Ranking 4 shapes of H₆⁵⁺

Shape I: Sites 1–6 are fixed at (0,0,1), (1,1,0), (2,0,1), (3,1,0), (3,1,2) and (4,2,1), in units of 1.1/√3.
Shape II: Sites 1–6 are fixed at (0,0,1), (0,2,1), (1,1,0), (1,3,0), (2,0,1) and (3,1,2), in units of 1.1/√3.
Shape III: Sites 1–6 are fixed at (0,1,0), (0,1,2), (1,0,1), (2,1,0), (2,1,2) and (3,2,1), in units of 1.1/√3.
Shape IV: Sites 1–6 are fixed at (0,0,0), (0,0,2), (1,1,1), (1,3,3), (2,2,2) and (3,3,3), in units of 1.1/√3.
Each site holds a proton. An electron in ℝ³ has H = −½Δ − Σ Zᵢ/rᵢ in atomic units, Zᵢ being the 6 charges and rᵢ its distances to them. How do I, II, III and IV rank by the ground energy E, and by E + U with the nuclear repulsion U?

Bounds are rounded outwards (lower ones down, upper ones up). Differences and the percentage come from the printed bounds.

First, each one's point group, its repulsion, and the upper bound from an atomic orbital exp(−Zᵢrᵢ) on the best site:
I (C₁): U = 6/1.1 + 3/√(4.84/3) + 2/√(9.68/3) + 3/√(13.31/3) + 1/√(24.2/3) is in [10.7061, 10.7062]. Site 3 feels the potential 3/1.1 + 1/1.27 + 1/1.80 ≈ 4.07, and gives E ≤ −3.75.
II (C₁): U = 5/1.1 + 3/√(4.84/3) + 2/√(9.68/3) + 4/√(13.31/3) + 1/2.2 is in [10.3743, 10.3744]. Site 3 is as in I.
III (Cs): U = 6/1.1 + 4/√(4.84/3) + 3/√(9.68/3) + 2/√(13.31/3) is in [11.2233, 11.2234]. Site 3 feels the potential 4/1.1 + 1/1.80 ≈ 4.19, and gives E ≤ −3.80.
IV (C₂): U = 5/1.1 + 2/√(4.84/3) + 2/√(9.68/3) + 1/√(13.31/3) + 2/2.2 + 2/√(22.99/3) + 1/3.3 is in [9.6428, 9.6429]. Site 3 feels the potential 3/1.1 + 1/1.80 + 1/2.2 ≈ 3.74, and gives E ≤ −3.54.

By Lieb's monotonicity theorem, E can't fall if none of the 15 distances shrinks. No matching of equal nuclei does that for any two of I, II, III and IV.

Write E = −k²/2. Relative to −½Δ + k²/2, each k/rᵢ has the eigenvalue 1/n on the nth shell of Sturmians (hydrogen orbitals with exponent k) about its site. Raising these to 1/(N+1) past shell N can only strengthen the attraction, and dropping them only weaken it, so finite matrices enclose E (Birman–Schwinger). The table has these enclosures, and how many of the 6 pairs they order.
N | I | II | III | IV | by E | by E+U | time
2 | [−4.94, −3.47] | [−4.86, −3.38] | [−5.05, −3.70] | [−4.67, −3.00] | 0 | 0 | 0.1 s
4 | [−4.65, −4.51] | [−4.57, −4.45] | [−4.831, −4.753] | [−4.24, −4.02] | 5 | 6 | 0.2 s
6 | [−4.623, −4.598] | [−4.545, −4.521] | [−4.817, −4.797] | [−4.202, −4.163] | 6 | 6 | 0.5 s
8 | [−4.619, −4.608] | [−4.5404, −4.5306] | [−4.8131, −4.8040] | [−4.196, −4.181] | 6 | 6 | 2.4 s

With the best bounds above, the differences in E are I − III in [0.185, 0.206], II − I in [0.067, 0.089] and IV − II in [0.334, 0.360]. So III < I < II < IV. The widest enclosure is 2.5% of the least difference between III and IV, 0.608. The differences in E + U are II − IV in [0.372, 0.397], I − II in [0.243, 0.265] and III − I in [0.312, 0.333]. So IV < II < I < III.